Bosons with density-assisted hopping on the simple cubic lattice at filling 1/2

Each site of the infinite simple cubic lattice holds any number of bosons, n = b†b. A site has 6 neighbours.
H = −Σ_⟨ij⟩ K_ij + Σ u_i, with K_ij = b_i†b_j + ¼b_i†(n_i + n_j)b_j + h.c. and u = 15n(n − 1).
Bound e, the lowest energy per site at mean density ⟨n⟩ = 1/2.

Bounds and percentage ranges are rounded outwards (lower ends down, upper ends up). Gaps and other percentages come from the printed numbers.

Anderson's bound writes H as a sum of overlapping cluster Hamiltonians h, each at least its lowest level. A chemical potential handles the density: replacing u by v = u + 0.3n shifts e by 0.15. Each h conserves N = Σ n, so small N can be diagonalized (levels at or near the minimum are rounded down, to certified floors). For the tail of large N, h is bounded by a sum of one-site floors, since K_ij ≤ κ_i + κ_j with κ = ¾n + ½n².
A bond has h = −K₁₂ + (1/6)(v₁ + v₂). On |1, 1⟩, |2, 0⟩ (symmetrized) it is [0.1, −5/2; −5/2, 5.1]. For N = 0…2 the lowest levels are 0, −0.9501, −0.936. For whole n the floor is 2n² − 3.2n ≥ 3n − 4.4 on each end, so h ≥ 3N − 8.8, which is at least 0.2 from N = 3 on. So e ≥ −0.15 + 3 × (−0.9501) ≥ −3.001.

For the star of bonds around a site, let h be 0.51u + 1.17n at the centre, plus the mean of 0.49u + 1.1n − 3K over its 6 neighbours. For N = 0…6 the lowest levels are 0, −0.644, −0.972, −1.1229, −1.1223, −0.964, −0.609, and none is below 0.101 from there to N = 9. For whole n the floor is 6.15n² − 8.73n ≥ 1.5n − 4.08 on the centre and 0.975n² − (17/12)n ≥ 1.5n − 233/120 on each of 6 tips, so h ≥ 1.5N − 15.73, which is at least −0.73 from N = 10 on. The stars add up to H with u replaced by u + 2.27n, so e ≥ −1.135 − 1.1229 ≥ −2.258.

Trial states bound e from above. The best Gutzwiller product of one-site states that was found has probabilities P(0), P(1), … ≈ 0.517, 0.466, 0.017, <0.001, … with |⟨b⟩| = 0.62. From its unrounded amplitudes, on-site energy 0.518 and hopping −2.54 give e ≤ −2.022. Products of clusters of 2 sites, holding 1/6 of the bonds, give −2.031. Those of 4 sites, holding 1/3 of the bonds, give −2.041.

In the table, a cluster's bonds first have equal weights within a class, each with its share of its ends. Then each u, n and bond gets its own weight. The chemical potential is optimized for every entry. Sectors up to the listed N are certified one by one, on symmetric states, which hold the lowest level by Perron–Frobenius. A double star is a bond and every bond that touches it. Gaps from the reweighted bounds to −2.041 are relative to T = 2.54, the size of the hopping energy in the cluster product.
clusters | sites | N ≤ | states in the largest sector | e ≥ (equal) | e ≥ (reweighted) | gap | seconds
bonds | 2 | 24 | 13 | −3.001 | −3.001 | 38% | 0.08
4-rings | 4 | 6 | 16 | −2.502 | −2.502 | 18% | 0.04
two 4-rings on one bond | 6, 6 | 9 | 518 | −2.370 | −2.348 | 12% | 0.8
stars | 7 | 10 | 125 | −2.259 | −2.258 | 8.5% | 0.2
double stars | 12 | 20 | 75098 | −2.225 | −2.203 | 6.4% | 46

Once averaged over the lattice's symmetries, a state has the same ⟨n⟩, ⟨u⟩ and ⟨K⟩ throughout each class, and reweighting exploits that. The optimum of the equally weighted double stars has these uncertified averages:
part | averages | its best share of the class's u or K
α: 2 sites of degree 6 | ⟨n⟩ = 0.50, ⟨u⟩ = 0.434 | 0.62
β: 10 sites of degree 1 | ⟨n⟩ = 0.50, ⟨u⟩ = 0.409 | 0.38
1 bond α–α | ⟨K⟩ = 0.77 | 0.22
10 bonds α–β | ⟨K⟩ = 0.89 | 0.78
After reweighting, ⟨u⟩ = 0.432 on sites and ⟨K⟩ = 0.88 on bonds. Leaving the weights of n, of u or of the bonds unoptimized gives −2.204, −2.209 or −2.225. With all weights free, also making equivalent sites agree on every P(n) up to n = 4 adds nothing visible. At the reweighted optimum (−2.203) the 12-site cluster has N = 6, and P(n) ≈ 0.514, 0.472, 0.014, <0.001, … on a site of degree 6, against 0.517, 0.467, 0.016, <0.001, … in the cluster product. Thus −2.203 ≤ e ≤ −2.041, and the Gutzwiller bound is too high by 0.74% to 7.2% of T.

With the hopping scaled by s, using reweighted stars:
s | e ≥ | Gutzwiller e ≤ | its largest |⟨b⟩|
1/4 | −0.472 | −0.405 | 0.53
1/2 | −1.012 | −0.877 | 0.56
3/4 | −1.610 | −1.417 | 0.59
5/4 | −2.948 | −2.683 | 0.64
As e is concave in s, the true hopping energy at s = 1 is at least (−2.948 + 2.041)/0.25 = −3.628 and at most (−2.041 + 0.472)/0.75 = −2.092.